A sum of squares for the ionic Hubbard model on a graph of five sites and five bonds

The operator cᵢσ removes an electron of spin σ, with nᵢσ = c†ᵢσcᵢσ and nᵢ = nᵢ↑ + nᵢ↓. Summing over both spins, over all sites and over the bonds 1–2, 2–3, 2–4, 3–4, 4–5, H = −Σ t(c†ᵢσcⱼσ + h.c.) + Σ U nᵢ↑nᵢ↓ + Σ ε nᵢ. There are N particles. Enclose the lowest eigenvalue E₀ for
  t = 3 on 2–3, 3–4 and 2 elsewhere; U = 3; ε = 1 on site 3 and 0 elsewhere; N = 6

Bounds are rounded outwards (lower ones down, upper ones up). Unless stated otherwise, percentages come from the rounded numbers as printed.

The aim is to write the energy as a constant plus squares A†A, whose means cannot be negative. H is unchanged by complex conjugation, ↑ ↔ ↓ and the site permutation (1 5)(2 4). Average the ground state over the group that these generate, and write ≃ between operators that then have equal means. Then H ≃ 2n₃↑ − 16c†₁↑c₂↑ − 24c†₂↑c₃↑ − 8c†₂↑c₄↑ + 6n₁↑n₁↓ + 6n₂↑n₂↓ + 3n₃↑n₃↓. Take
  A₁ = 5c₁↑ − 5c₂↑ + 4c₃↑ + 3n₁↓c₁↑ − 6n₂↓c₂↑ + 4n₃↓c₃↑
    A₁†A₁ = 25n₁↑ + 25n₂↑ + 16n₃↑ + 39n₁↑n₁↓ + 96n₂↑n₂↓ + 48n₃↑n₃↓ − (25c†₁↑c₂↑ − 20c†₁↑c₃↑ + 20c†₂↑c₃↑ + 15n₁↓c†₁↑c₂↑ − 12n₁↓c†₁↑c₃↑ + 30n₂↓c†₁↑c₂↑ + 24n₂↓c†₂↑c₃↑ − 20n₃↓c†₁↑c₃↑ + 20n₃↓c†₂↑c₃↑ + 18n₁↓n₂↓c†₁↑c₂↑ − 12n₁↓n₃↓c†₁↑c₃↑ + 24n₂↓n₃↓c†₂↑c₃↑ + h.c.) ≃ 25n₁↑ + 25n₂↑ + 16n₃↑ − 50c†₁↑c₂↑ + 40c†₁↑c₃↑ − 40c†₂↑c₃↑ + 39n₁↑n₁↓ + 96n₂↑n₂↓ + 48n₃↑n₃↓ − 30n₁↑c†₁↓c₂↓ + 24n₁↑c†₁↓c₃↓ − 60n₂↑c†₁↓c₂↓ − 48n₂↑c†₂↓c₃↓ + 40n₃↑c†₁↓c₃↓ − 40n₃↑c†₂↓c₃↓ − 36n₁↑n₂↑c†₁↓c₂↓ + 24n₁↑n₃↑c†₁↓c₃↓ − 48n₂↑n₃↑c†₂↓c₃↓
  A₂ = 4c†₂↑ + 5c†₃↑ + 4c†₄↑ − n₃↓c†₃↑
    A₂†A₂ = 57 − 16n₂↑ − 25n₃↑ − 9n₃↓ − 16n₄↑ + 9n₃↑n₃↓ − (20c†₂↑c₃↑ + 16c†₂↑c₄↑ + 20c†₃↑c₄↑ − 4n₃↓c†₂↑c₃↑ − 4n₃↓c†₃↑c₄↑ + h.c.) ≃ 57 − 32n₂↑ − 34n₃↑ − 80c†₂↑c₃↑ − 32c†₂↑c₄↑ + 9n₃↑n₃↓ + 16n₃↑c†₂↓c₃↓
  A₃ = 7c†₁↑ + 3c†₂↑ − 2n₁↓c†₁↑
    A₃†A₃ = 58 − 49n₁↑ − 24n₁↓ − 9n₂↑ + 24n₁↑n₁↓ − (21c†₁↑c₂↑ − 6n₁↓c†₁↑c₂↑ + h.c.) ≃ 58 − 73n₁↑ − 9n₂↑ − 42c†₁↑c₂↑ + 24n₁↑n₁↓ + 12n₁↑c†₁↓c₂↓
  A₄ = 4c†₃↑ + 13c†₄↑ + 5c†₅↑ + 4n₃↓c†₃↑ − 6n₄↓c†₄↑ + 3n₅↓c†₅↑
    A₄†A₄ = 210 − 16n₃↑ + 48n₃↓ − 169n₄↑ − 120n₄↓ − 25n₅↑ + 39n₅↓ − 48n₃↑n₃↓ + 120n₄↑n₄↓ − 39n₅↑n₅↓ − (52c†₃↑c₄↑ + 20c†₃↑c₅↑ + 65c†₄↑c₅↑ + 52n₃↓c†₃↑c₄↑ + 20n₃↓c†₃↑c₅↑ − 24n₄↓c†₃↑c₄↑ − 30n₄↓c†₄↑c₅↑ + 12n₅↓c†₃↑c₅↑ + 39n₅↓c†₄↑c₅↑ − 24n₃↓n₄↓c†₃↑c₄↑ + 12n₃↓n₅↓c†₃↑c₅↑ − 18n₄↓n₅↓c†₄↑c₅↑ + h.c.) ≃ 210 + 14n₁↑ − 289n₂↑ + 32n₃↑ − 130c†₁↑c₂↑ − 40c†₁↑c₃↑ − 104c†₂↑c₃↑ − 39n₁↑n₁↓ + 120n₂↑n₂↓ − 48n₃↑n₃↓ − 78n₁↑c†₁↓c₂↓ − 24n₁↑c†₁↓c₃↓ + 60n₂↑c†₁↓c₂↓ + 48n₂↑c†₂↓c₃↓ − 40n₃↑c†₁↓c₃↓ − 104n₃↑c†₂↓c₃↓ + 36n₁↑n₂↑c†₁↓c₂↓ − 24n₁↑n₃↑c†₁↓c₃↓ + 48n₂↑n₃↑c†₂↓c₃↓
  (Σn − 6) ≃ −6 + 4n₁↑ + 4n₂↑ + 2n₃↑, whose mean is 0
Let W = A₁†A₁ + 9A₂†A₂ + 9A₃†A₃ + A₄†A₄ + 158(Σn − 6), and compare it with the energy term by term:
operator | coefficient in W | in 36H
c†₁↑c₂↑ | −50 + 9·(−42) − 130 = −558 | −576
c†₂↑c₃↑ | −40 + 9·(−80) − 104 = −864 | −864
c†₂↑c₄↑ | 9·(−32) = −288 | −288
n₁↑n₁↓ | 39 + 9·24 − 39 = 216 | 216
n₂↑n₂↓ | 96 + 120 = 216 | 216
n₃↑n₃↓ | 48 + 9·9 − 48 = 81 | 108
n₃↑ | 16 + 9·(−34) + 32 + 158·2 = 58 | 72
n₁↑ | 25 + 9·(−73) + 14 + 158·4 = 14 | 0
c†₁↑c₃↑ | 40 − 40 = 0 | 0
n₂↑c†₁↓c₂↓ | −60 + 60 = 0 | 0
n₃↑c†₁↓c₃↓ | 40 − 40 = 0 | 0
n₂↑ | 25 + 9·(−32) + 9·(−9) − 289 + 158·4 = −1 | 0
n₁↑c†₁↓c₂↓ | −30 + 9·12 − 78 = 0 | 0
n₃↑c†₂↓c₃↓ | −40 + 9·16 − 104 = 0 | 0
n₁↑c†₁↓c₃↓ | 24 − 24 = 0 | 0
n₂↑c†₂↓c₃↓ | −48 + 48 = 0 | 0
n₁↑n₂↑c†₁↓c₂↓ | −36 + 36 = 0 | 0
n₁↑n₃↑c†₁↓c₃↓ | 24 − 24 = 0 | 0
n₂↑n₃↑c†₂↓c₃↓ | −48 + 48 = 0 | 0
1 | 9·57 + 9·58 + 210 + 158·(−6) = 297 | 0
So 36H ≃ W − 297 − 14n₁↑ + n₂↑ + 14n₃↑ − 18c†₁↑c₂↑ + 27n₃↑n₃↓. As ⟨W⟩ ≥ 0 and products of n's have means in [0, 1] and the other terms in [−½, ½], E₀ ≥ (−297 − 14 − 9)/36 = −80/9 ≥ −8.8889.

For an upper bound, fill the orthogonal orbitals (0, −1, −1, 2, 4), (0, 1, 1, 1, 0) and (2, 1, −1, 0, 0) with both spins. Then γᵢⱼ = ⟨c†ᵢcⱼ⟩ for one spin is the sum of vᵢvⱼ/|v|² over the orbitals v, so γ₁₁ = 2/3, γ₂₂ = γ₃₃ = 6/11, γ₄₄ = 17/33, γ₅₅ = 8/11, γ₁₂ = 1/3, γ₂₃ = 7/33, γ₂₄ = γ₃₄ = 8/33, γ₄₅ = 4/11. By Wick's theorem, ⟨nᵢnⱼ⟩ = γᵢᵢγⱼⱼ − γᵢⱼ², without the last term for opposite spins, so ⟨n₁↑n₁↓⟩ = 4/9, ⟨n₂↑n₂↓⟩ = ⟨n₃↑n₃↓⟩ = 36/121, ⟨n₄↑n₄↓⟩ = 289/1089, ⟨n₅↑n₅↓⟩ = 64/121. This gives −8·(1/3) − 12·(7/33) − 20·(8/33) − 8·(4/11) = −428/33 from the hopping, 3·(4/9) + 6·(36/121) + 3·(289/1089) + 3·(64/121) = 1997/363 from the interaction and 2·(6/11) = 12/11 from the site terms. So ⟨H⟩ = −2315/363 ≤ −6.3774.

Hence −8.8889 ≤ E₀ ≤ −6.3774, a gap of 19% of the energy that the trial state gains by hopping (12.970). Numerically (uncertified) E₀ ≈ −7.6022, so the lower bound has 51% of the slack. Of the unrounded lower bound's slack in the ground state, in shares rounded to add up, the squares in turn hold 21%, 2%, 9%, 28%, and the leftover terms 40%.